Exactly solvable pieces for the spin-1/2 Heisenberg model on the kagome lattice with fully connected hexagons, J = (1, 1, 1/4)

Spins 1/2 sit on the infinite kagome lattice with fully connected hexagons. Its 2D cell has three sites (A1 to A3), and A2(0,−1) is A2 shifted by (0,−1) cells. Each cell's 15 bonds form three symmetry classes:
class 1, J₁ = 1: A1–A2, A1–A2(0,−1), A1–A3, A1–A3(1,−1), A2–A3, A2–A3(1,0) (making a connected net)
class 2, J₂ = 1: A1–A2(−1,0), A1–A2(1,−1), A1–A3(1,0), A1–A3(0,−1), A2–A3(0,1), A2–A3(1,−1) (second neighbours, making separate nets)
class 3, J₃ = 1/4: A1–A1(1,0), A2–A2(1,−1), A3–A3(0,1) (diameters of the hexagons, making chains)
H = Σ J Sᵢ·Sⱼ counts each bond once, with ħ = 1. Bound the ground-state energy per site, e.

Decimal bounds are rounded outwards (lower ones down, upper ones up). Gaps and percentages come from the printed numbers.

Let cₖ be the mean of ⟨S·S⟩ over class k. The classes have 2, 2 and 1 bonds per site, so e = 2c₁ + 2c₂ + (1/4)c₃. An operator inequality on a small piece, averaged over its symmetry copies, constrains c₁, c₂ and c₃ in any state. Minimizing e under such constraints gives a lower bound. A piece's sites are numbered as listed, and a sum of spins shares its letter with its quantum number.

Single bonds allow −3/4 ≤ c₁, c₂, c₃ ≤ 1/4, so e ≥ −51/16, with the optimum c = (−3/4, −3/4, −3/4).

Stars.
(a) On the eight-arm star {A1, A2, A3, A2(−1,0), A2(0,−1), A3(1,0), A3(0,−1), A2(1,−1), A3(1,−1)}, K = S₂+…+S₉ and T = S₁+K give S₁·K = (1/2)T(T+1) − (1/2)K(K+1) − 3/8, with minimum −5/2 at (K, T) = (4, 7/2) (next −2 at (3, 5/2), then −3/2 at (2, 3/2)). Its bonds 1–2, 1–3, 1–5, 1–9 (class 1) and 1–4, 1–6, 1–7, 1–8 (class 2) give 4c₁ + 4c₂ ≥ −5/2, which the last optimum's −6 violates.
(b) On the ten-arm star {A1, A2, A3, A1(1,0), A1(−1,0), A2(−1,0), A2(0,−1), A3(1,0), A3(0,−1), A2(1,−1), A3(1,−1)}, K = S₂+…+S₁₁ and T = S₁+K give S₁·K = (1/2)T(T+1) − (1/2)K(K+1) − 3/8, with minimum −3 at (K, T) = (5, 9/2) (next −5/2 at (4, 7/2), then −2 at (3, 5/2)). Its bonds 1–2, 1–3, 1–7, 1–11 (class 1), 1–6, 1–8, 1–9, 1–10 (class 2) and 1–4, 1–5 (class 3) give 4c₁ + 4c₂ + 2c₃ ≥ −3, which the last optimum's −15/2 violates.
By (a) and (b), e = (3/8)(4c₁ + 4c₂) + (1/8)(4c₁ + 4c₂ + 2c₃) ≥ −15/16 − 3/8 = −21/16, now at c = (−1/4, −3/8, −1/4).

Simplices.
(c) On the triangle {A1, A3, A2(−1,0)}, T = S₁+S₂+S₃ gives S₁·S₂ + S₁·S₃ + S₂·S₃ = (1/2)T(T+1) − 9/8, with minimum −3/4 at T = 1/2 (next 3/4 at 3/2). Its bonds 1–2, 2–3 (class 1) and 1–3 (class 2) give 2c₁ + c₂ ≥ −3/4, which the last optimum's −7/8 violates.
(d) The triangle {A1, A2(−1,0), A3(0,−1)} has the levels of (c). Its three bonds of class 2 give 3c₂ ≥ −3/4, which the last optimum's −9/8 violates.
(e) On the 5-site simplex {A1, A3, A1(−1,0), A2(−1,0), A3(0,−1)}, T = S₁+…+S₅ gives (the sum of all pairs' products among S₁, S₂, S₃, S₄, S₅) = (1/2)T(T+1) − 15/8, with minimum −3/2 at T = 1/2 (next 0 at 3/2, then 5/2 at 5/2). Its bonds 1–2, 2–4, 3–4, 3–5 (class 1), 1–4, 1–5, 2–3, 4–5 (class 2) and 1–3, 2–5 (class 3) give 4c₁ + 4c₂ + 2c₃ ≥ −3/2, which the last optimum's −3 violates.
By (c), (d) and (e), e = (3/4)(2c₁ + c₂) + (1/4)(3c₂) + (1/8)(4c₁ + 4c₂ + 2c₃) ≥ −9/16 − 3/16 − 3/16 = −15/16, now at c = (−1/4, −1/4, 1/4).

Complete multipartite pieces gain nothing, as c = (−1/4, −1/4, 1/4) still satisfies all 21 inequalities kept for these pieces, which aren't listed here.

Pieces with weighted inner bonds.
(f) On the 7-site piece {A1, A2, A3, A1(1,0), A3(1,0), A2(1,−1), A3(1,−1)}, K = S₁+S₂, L = S₄+S₅+S₆+S₇, M = S₃+L and T = K+M give 2K·M + S₄·S₅ + S₄·S₆ + S₄·S₇ + S₅·S₆ + S₅·S₇ + S₆·S₇ + 4S₁·S₂ = T(T+1) − M(M+1) + (1/2)L(L+1) + K(K+1) − 9/2, with minimum −9/2 at (K, L, M, T) = (0, 0, 1/2, 1/2), (1, 1, 3/2, 1/2) and (1, 2, 5/2, 3/2) (next −7/2 at (0, 1, 1/2, 1/2) and (0, 1, 3/2, 3/2)). Its eight class-1, six class-2 and three class-3 bonds, counted with their weights, give 15c₁ + 10c₂ + 5c₃ ≥ −9/2, which the last optimum's −5 violates.
(g) On the four-triangle windmill {A1, A2, A3(1,0), A3, A2(−1,0), A2(0,−1), A3(0,−1), A2(1,−1), A3(1,−1)}, K = S₂+S₃, L = S₄+S₅, M = S₆+S₇, N = S₈+S₉, P = K+L+M+N and T = S₁+P give 2S₁·P + S₈·S₉ + S₆·S₇ + S₄·S₅ + S₂·S₃ = T(T+1) − P(P+1) + (1/2)N(N+1) + (1/2)M(M+1) + (1/2)L(L+1) + (1/2)K(K+1) − 15/4, with minimum −4 at (K, L, M, N, P, T) = (0, 0, 0, 1, 1, 1/2), (0, 0, 1, 1, 2, 3/2), (0, 1, 1, 1, 3, 5/2) and (1, 1, 1, 1, 4, 7/2) (next −3), up to swapping like groups of sites. Its eight class-1 and four class-2 bonds, counted with their weights, give 12c₁ + 8c₂ ≥ −4, which the last optimum's −5 violates.
(h) The four-triangle windmill {A1, A2, A3(1,−1), A3, A2(0,−1), A2(−1,0), A3(0,−1), A3(1,0), A2(1,−1)} has the levels of (g). Its four class-1 and eight class-2 bonds, counted with their weights, give 8c₁ + 12c₂ ≥ −4, which the last optimum's −5 violates.
By (f), (g) and (h), e = (1/20)(15c₁ + 10c₂ + 5c₃) + (3/80)(12c₁ + 8c₂) + (1/10)(8c₁ + 12c₂) ≥ −9/40 − 3/20 − 2/5 = −31/40, now at c = (−1/5, −1/5, 1/10).

Trial states give upper bounds.
Point the spins in a plane, with A1 at 0°, A2 at 120°, A3 at 240° in every cell. Then c₁ = (1/4)cos 120°, c₂ = (1/4)cos 120° and c₃ = (1/4)cos 0°, so e ≤ −7/16 = −0.4375.
Put A3 down and A1 and A2 up in every cell. Then 4 of 6, 4 of 6 and 0 of 3 bonds are antiparallel, so c = (−1/12, −1/12, 1/4) and e ≤ −13/48 < −0.2708.
On each antiparallel bond, with i up and j down, now apply exp(−2iθ SˣᵢSʸⱼ), and write s = sin θ, u = cos θ. These gates commute, and a partner of spin S shortens a site's mean spin by u^(2S). Summing 2S over a site's partners gives m = 4 (A1, A2) and 8 (A3). With g = uᵐ⁻¹, a gated bond's ⟨S·S⟩ is multiplied by gᵢgⱼ + s(gᵢ + gⱼ), and any other's by u^(2S) for each partner that its ends don't share:
  c₁ = (1/12)u² − (1/6)u¹⁰ − (1/6)su³ − (1/6)su⁷
  c₂ = (1/12)u⁴ − (1/6)u¹⁰ − (1/6)su³ − (1/6)su⁷
  c₃ = (1/6)u⁴ + (1/12)u⁸
At s = 0.21, c ≈ (−0.11596, −0.11947, 0.22187) and e ≤ −0.4153.
Or isolate the braced square {A2, A3, A1, A1(0,1)} and the bond {A2(0,1), A3(0,1)}, repeated by (1,0) and (1,−2). Rotation-averaged ground states make all other bonds vanish. On {A2, A3, A1, A1(0,1)}, K = S₃+S₄ and T = S₁+S₂+K give S₁·S₂ + S₁·K + S₂·K = (1/2)T(T+1) − (1/2)K(K+1) − 3/4, with minimum −7/4 at (K, T) = (1, 0). So e ≤ (−7/4 − 3/4)/6 = −5/12 < −0.4166.

Each row keeps the pieces above it, except in the last column. Gaps run from the exact fractions above to the −7/16 of the coplanar state, relative to its magnitude.
pieces added | inequalities kept for these pieces (the strongest for each left side) | e ≥ | gap | e ≥ from these and single bonds
single bonds | 6 | −3.1875 | 629% | −3.1875
stars | 21 | −1.3125 | 200% | −1.3125
simplices | 7 | −0.9375 | 114% | −0.9375
complete multipartite pieces | 21 | −0.9375 | 114% | −0.9375
pieces with weighted inner bonds | 378 | −0.7750 | 77% | −0.7750
The last column also rests on:
  4c₁ + 4c₂ + c₃ ≥ −7/4, from equal weights on the triangular bipyramid {A2, A3(1,0), A2(1,−1), A1, A1(1,0)}
  for complete multipartite pieces, e = (1/4)(−c₃) + (1/2)(4c₁ + 4c₂ + c₃) ≥ −1/16 − 7/8 = −15/16
Of the inequalities kept in all rows together, 418 aren't printed above, as no bound in the table needs them.

So −0.7750 ≤ e ≤ −0.4375. The coplanar state, with c = (−1/8, −1/8, 1/4), leaves slack 21/8 in (f), 3/2 in (g) and 3/2 in (h). Multiplied by 1/20, 3/80 and 1/10, that is 39%, 17% and 44% of the gap of 27/80. With e ≤ −7/16, single bonds and the lettered inequalities force −0.500 ≤ c₁ ≤ 0.084; c₂ ≥ −0.250; c₃ ≥ −0.417.

Varying J₃ alone also uses:
  4c₁ + 4c₂ + 7c₃ ≥ −15/4, from weights 3 (1–2, 1–3, 1–4, 1–5) and 1 (3–4, 3–5, 4–5) on the 5-site piece {A1, A1(−1,0), A2, A1(1,0), A2(1,−1)}
The bound is then a broken line:
J₃ | optimal c | e ≥
0 to 2/5 | (−1/5, −1/5, 1/10) | −4/5 + (1/10)J₃
2/5 to 1 | (−3/20, −7/30, 1/60) | −23/30 + (1/60)J₃
1 to 2 | (−3/100, −3/25, −9/20) | −3/10 − (9/20)J₃